Ground-state bootstrap of coupled anharmonic modes

On the whole of ℝ³, with ħ = 1, H = ½(p_x² + p_y² + p_z²) + V and
  V = x⁴ − 0.5y² + 0.25y⁴ + z² + z⁴ − 0.5xyz.
Bound the ground energy E₀ on both sides.

Bounds, including derived ones, are rounded outwards (lower ones down, upper ones up). Widths and growth factors come from the printed numbers, and keep two significant digits.

The ground state is invariant under (y, z) → (−y, −z) and (x, z) → (−x, −z). The partial derivatives of V are
  V_x = 4x³ − 0.5yz
  V_y = y³ − 0.5xz − y
  V_z = 4z³ − 0.5xy + 2z
Stationarity, ⟨[H, O]⟩ = 0, gives
  O = xp_x: ⟨p_x²⟩ = 4⟨x⁴⟩ − 0.5⟨xyz⟩
  O = yp_y: ⟨p_y²⟩ = ⟨y⁴⟩ − 0.5⟨xyz⟩ − ⟨y²⟩
  O = zp_z: ⟨p_z²⟩ = 4⟨z⁴⟩ − 0.5⟨xyz⟩ + 2⟨z²⟩
So E₀ = ⟨ε⟩, with ε = 3x⁴ + 0.75y⁴ + 3z⁴ − 1.25xyz − y² + 2z².

Every state has ⟨O†O⟩ ≥ 0, and the ground state also has ⟨O†[H, O]⟩ ≥ 0, as O cannot lower its energy. For O = ∂_x + W, with a polynomial W, these are ⟨P⟩ ≥ 0 and ⟨N⟩ ≥ 0, where
  P = xV_x + W² − W_x, N = ½V_xx − 2WV_x + 0.5|∇W|², and likewise in the other variables.

From below:
  O = ∂_x + 1.3x − 0.1yz: P₁ = 4x⁴ + 0.01y²z² − 0.76xyz + 1.69x² − 1.3
  O = ∂_y + 0.4y − 0.1xz: P₂ = 0.01x²z² + y⁴ − 0.58xyz − 0.84y² − 0.4
  O = ∂_z + 1.8z − 0.1xy: P₃ = 0.01x²y² + 4z⁴ − 0.86xyz + 5.24z² − 1.8
  ε − 0.5P₁ − 0.5P₂ − 0.5P₃ = x⁴ − 0.005x²y² − 0.005x²z² + 0.25y⁴ − 0.005y²z² + z⁴ − 0.15xyz − 0.845x² − 0.58y² − 0.62z² + 1.75
This equals 1.04 + Σ vᵀGv, where the positive pivots of G's Gaussian elimination show that it is a sum of squares:
  v = (z², y², x², 1), G = [1, −0.0425, −0.0025, −0.31; −0.0425, 0.25, −0.0025, −0.29; −0.0025, −0.0025, 1, −0.4625; −0.31, −0.29, −0.4625, 0.71], pivots ≈ 1.0, 0.25, 1.0, 0.026
  v = (yz, x), G = [0.08, −0.075; −0.075, 0.08], pivots ≈ 0.080, 0.0097
Hence E₀ ≥ 1.04.

From above:
  O = ∂_x + 2.8x: N₄ = −22.4x⁴ + 2.8xyz + 6x² + 3.92
  O = ∂_y + 2.1y: N₅ = −4.2y⁴ + 2.1xyz + 5.7y² + 1.705
  O = ∂_z + 2.7z: N₆ = −21.6z⁴ + 2.7xyz − 4.8z² + 4.645
  −ε − 0.2N₄ − 0.2N₅ − 0.2N₆ = 1.48x⁴ + 0.09y⁴ + 1.32z⁴ − 0.27xyz − 1.2x² − 0.14y² − 1.04z² − 2.054
This equals −2.7 + Σ vᵀGv:
  v = (z², y², x², 1), G = [1.32, −0.065, 0, −0.52; −0.065, 0.09, 0, −0.07; 0, 0, 1.48, −0.675; −0.52, −0.07, −0.675, 0.646], pivots ≈ 1.3, 0.087, 1.5, 0.028
  v = (yz, x), G = [0.13, −0.135; −0.135, 0.15], pivots ≈ 0.13, 0.0098
Hence E₀ ≤ 2.7.

Give weight 1 to x, y and z and weight 2 to each momentum. Both conditions, for all O up to a total weight, and stationarity, for products of two such O, form a semidefinite program in the moments. Its least and greatest ⟨H⟩ bound E₀, and its duals are checked exactly. The width between the bounds is relative to the zero-point energy, E₀ − min V ≈ 1.99.

constraints | free moments | lower | upper | width | seconds
⟨V⟩ with position moments only | 10 | −0.2510 | none | — | 0.02
weight 2, without ⟨O†[H, O]⟩ ≥ 0 | 10 | 1.13 | none | — | 0.04
weight 2 (13 operators) | 13 | 1.13 | 2.53 | 0.70 | 0.06
weight 3 (32 operators) | 35 | 1.728 | 1.86 | 0.066 | 0.1
weight 4 (71 operators) | 71 | 1.738957 | 1.7438 | 0.0024 | 0.9
weight 5 (140 operators) | 142 | 1.73903259 | 1.739057 | 1.2×10⁻⁵ | 8
weight 6 (259 operators) | 245 | 1.73903316 | 1.73903339 | 1.2×10⁻⁷ | 98

Trial states give E₀ ≤ 1.7415 (Hartree product) and E₀ ≤ 1.73903319 (24 oscillator states a variable). The bootstrap's upper bound passes the first at weight 5.

With constraints left out at weight 4, each bound's distance from the opposite end of the best interval, [1.73903316, 1.73903319], grows by the factor in brackets:

restriction | lower | upper
no O above weight 2 mixes variables | 1.73859 (×5.8) | 1.771 (×6.7)
no O above weight 2 mixes three variables | 1.738940 (×1.2) | 1.7448 (×1.2)
⟨O†[H, O]⟩ ≥ 0 only to weight 3, stationarity kept | 1.728 (×140) | 1.86 (×25)
no O of weight 4 acts on x | 1.7369 (×28) | 1.768 (×6.1)
no O of weight 4 acts on z | 1.73829 (×9.8) | 1.755 (×3.3)

The same constraints bound other means. The further columns are uncertified.

mean of | certified at weight 4 | a loose optimum at weight 2, without ⟨O†[H, O]⟩ ≥ 0 | Hartree product state
x² | [0.28729, 0.28824] | 0.40 | 0.29
y² | [0.656, 0.673] | 1.19 | 0.67
z² | [0.23417, 0.23441] | 0.29 | 0.23
x²y² | [0.1886, 0.1953] | 0.48 | 0.19
y²z² | [0.1539, 0.1583] | 0.34 | 0.16
x²z² | [0.06743, 0.06787] | 0.12 | 0.067
x⁴ | [0.22373, 0.22397] | 0.16 | 0.22
p_x² | [0.89023, 0.89086] | 0.63 | 0.89

The covariance of x² and y² is in [−0.006, 0.007], which leaves its sign open. O = y + 0.03xz − 0.07y³ has zero mean, ⟨O[H, O]⟩ ≤ 0.3862 and ⟨O²⟩ ≥ 0.5182, so E₁ − E₀ ≤ 0.746 (diagonalization gives 0.721). The harmonic approximation min V + ½Σω, with min V ≈ −0.251 and ω ≈ 0.48, 1.41, 1.48, gives 1.434, which is provably too low.